Lehmann's bounds on four ¹Σ⁺ levels of He₂H₂⁴⁺ (line with spacings R, 2R/3 and R, R = 1.5 bohr)

Two electrons move in the continuum around fixed nuclei: He(1), He(2), H(1) and H(2) lie on a line in that order, with spacings R, 2R/3 and R, where R = 1.5. In atomic units Ĥ = h₁ + h₂ + 1/r₁₂, with h = −∇²/2 − 2/r_He(1) − 2/r_He(2) − 1/r_H(1) − 1/r_H(2). Energies omit the nuclear repulsion, 2/1 + 1/1.5 + 4/1.5 + 2·2/2.5 + 2/4 ≈ 7.433. The point group is C∞v, of whose rotations about the z axis only multiples of 45° are used to sort the states. In the sector ¹Σ⁺ (totally symmetric), the levels are E₀ ≤ E₁ ≤ …, with each multiplet counted once. Enclose the lowest few together.

Energy bounds are rounded outwards (lower ones and ρ down, upper ones up), and certified gaps are rounded up. Heights above E₀ and their percentages come from the printed bounds.

The states of h below −0.82 are counted by the eigenvalues above 1 of its Birman–Schwinger kernel. Expanding that in 2024 Sturmians, with a bound on the rest, shows that eigenvalue number 32 is at most 0.98, so there are only 31: 11×σ + 6×π + 3×δ + φ. Gaussian orbitals |i⟩ approximate those, and 5×σ + 3×π + δ more allow for correlation. Bounds on their residuals prove h ≥ Σ eᵢ|i⟩⟨i| − 0.82(1 − P), where P projects on all 44. These are the main ones used below, with their radius about the centre of charge, their mean inverse distance from each kind of centre (which shows where they sit) and their e:

orbital | √⟨r²⟩ | ⟨1/r_He(1)⟩ | ⟨1/r_He(2)⟩ | ⟨1/r_H(1)⟩ | ⟨1/r_H(2)⟩ | e
1σ | 0.916 | 0.84 | 1.92 | 0.96 | 0.39 | −4.782
2σ | 1.59 | 1.79 | 0.88 | 0.67 | 0.32 | −3.813
3σ | 1.79 | 0.54 | 0.87 | 1.10 | 0.82 | −2.778
4σ | 2.2 | 0.59 | 0.63 | 0.65 | 0.41 | −1.926
5σ | 2.5 | 0.42 | 0.59 | 0.61 | 0.85 | −1.893

Without repulsion a configuration has its bare energy, the sum of its e. A state with an electron outside P is only known to lie above −4.782 − 0.82 = −5.602, a ceiling on every bound from these orbitals. Bazley's projection restores part of the repulsion: by Cauchy–Schwarz, 1/r₁₂ is at least the operator that is (Q r₁₂ Q)⁻¹ on a set Q of configurations and 0 elsewhere, so that replacement lowers every level.

Alone in Q, a configuration is lifted by 1/⟨r₁₂⟩, which is less than its true ⟨1/r₁₂⟩, while the others stay at their bare energies. The lowest few are:

sector | configuration | bare | ⟨r₁₂⟩ | bare + 1/⟨r₁₂⟩ | ⟨1/r₁₂⟩
¹Σ⁺ | (1σ)² | −4.782 − 4.782 = −9.564 | 1.130 | −8.68 | 1.21
¹Σ⁺ | 1σ 2σ | −4.782 − 3.813 = −8.595 | 1.332 | −7.84 | 1.02
¹Σ⁺ | (2σ)² | −3.813 − 3.813 = −7.626 | 1.451 | −6.94 | 1.06
¹Σ⁺ | 1σ 3σ | −4.782 − 2.778 = −7.560 | 1.869 | −7.02 | 0.802
¹Σ⁺ | 1σ 4σ | −4.782 − 1.926 = −6.708 | 2.187 | −6.25 | 0.619
¹Σ⁺ | 1σ 5σ | −4.782 − 1.893 = −6.675 | 2.539 | −6.28 | 0.566
¹Σ⁺ | 2σ 3σ | −3.813 − 2.778 = −6.591 | 2.327 | −6.16 | 0.656

That projection supplies a ρ ≤ Eₙ. Take the lowest n Ritz functions ψ of K correlated Gaussians, with upper bounds λ and residuals r = (Ĥ − λ)ψ. If their matrix of (Ĥ − x)(Ĥ − ρ) has k negative eigenvalues, then at least k levels lie between x and ρ, so Eₙ₋ₖ > x. That is Lehmann's bound. Even with half its kinetic energy, h is certified to stay above −7.4. So with T the electrons' kinetic energy and any s > 0, Ĥ + c ≥ (T + s)/2 for c = 14.8 + s/2. Dividing the product by Ĥ + c gives a weighted bound, in which (ρ + c)μ takes the place of ‖r‖² when x is near λ, for a certified μ ≥ 2⟨r|(T + s)⁻¹|r⟩. For comparison, "one by one" estimates the gap from applying that to single functions from the top down, each taking as its ρ the better of the result for the level above and Bazley's bound on it.

¹Σ⁺ has 16·17/2 (σ⊗σ) + 9·10/2 (π⊗π) + 4·5/2 (δ⊗δ) + 1·2/2 (φ⊗φ) = 192 configurations. With Q made from the lowest orbitals:

orbitals | size of Q | E₀ ≥ | E₁ ≥ | E₂ ≥ | E₃ ≥ | E₄ ≥
1 | 1 | −8.680 | −8.595 | −7.626 | −7.560 | −6.708
2 | 3 | −8.659 | −7.800 | −7.560 | −6.856 | −6.708
3 | 6 | −8.636 | −7.796 | −7.007 | −6.776 | −6.708
5 | 7 | −8.629 | −7.796 | −7.007 | −6.775 | −6.708
7 | 16 | −8.614 | −7.777 | −6.992 | −6.761 | −6.314
12 | 25 | −8.611 | −7.762 | −6.984 | −6.746 | −6.230
18 | 47 | −8.605 | −7.757 | −6.979 | −6.741 | −6.222
31 | 94 | −8.600 | −7.749 | −6.973 | −6.734 | −6.216
37 | 134 | −8.588 | −7.737 | −6.967 | −6.717 | −6.201
44 | 192 | −8.558 | −7.695 | −6.940 | −6.684 | −6.191

Take n = 4, ρ = −6.191, s = 5 and c = 17.3. In brackets is each Ritz value's gap to its weighted lower bound, with both rounded outwards:

K | λ₀ | λ₁ | λ₂ | λ₃ | seconds
8 | −8.366 (5.992) | −7.393 (3.272) | −6.614 (2.973) | −6.344 (2.915) | 0.6
16 | −8.446 (1.444) | −7.561 (1.580) | −6.800 (2.019) | −6.537 (1.822) | 1.2
32 | −8.494 (0.135) | −7.620 (0.332) | −6.870 (1.053) | −6.592 (1.113) | 2.5
64 | −8.505 (0.034) | −7.637 (0.079) | −6.899 (0.207) | −6.620 (0.272) | 6.3
128 | −8.5085 (0.0049) | −7.641 (0.012) | −6.905 (0.032) | −6.625 (0.056) | 16
256 | −8.50889 (0.00058) | −7.6417 (0.0015) | −6.9062 (0.0038) | −6.6261 (0.0065) | 54

At K = 256, the certified gaps compare with the estimates from the matrix's diagonal alone:

level | ‖r‖²/(ρ − λ) | unweighted gap | μ(ρ + c)/(ρ − λ) | weighted gap | one by one
E₀ | 0.508/2.31789 ≈ 0.22 | 0.23 | 0.000119·11.109/2.31789 ≈ 0.00057 | 0.00058 | 0.0013
E₁ | 0.567/1.4507 ≈ 0.39 | 0.40 | 0.000174·11.109/1.4507 ≈ 0.0013 | 0.0015 | 0.0025
E₂ | 0.430/0.7152 ≈ 0.60 | 0.76 | 0.000239·11.109/0.7152 ≈ 0.0037 | 0.0038 | 0.0093
E₃ | 0.450/0.4351 ≈ 1.0 | 0.87 | 0.000251·11.109/0.4351 ≈ 0.0064 | 0.0065 | 0.0064

level | leading configurations (uncertified) | best enclosure | height above E₀
E₀ | (1σ)² 91% | [−8.50947, −8.50889] | —
E₁ | 1σ 2σ 89% | [−7.6432, −7.6417] | [0.86569, 0.86777] (±0.12%)
E₂ | 1σ 3σ 72%, (2σ)² 15% | [−6.9100, −6.9062] | [1.59889, 1.60327] (±0.14%)
E₃ | (2σ)² 68%, 1σ 3σ 13% | [−6.6326, −6.6261] | [1.87629, 1.88337] (±0.19%)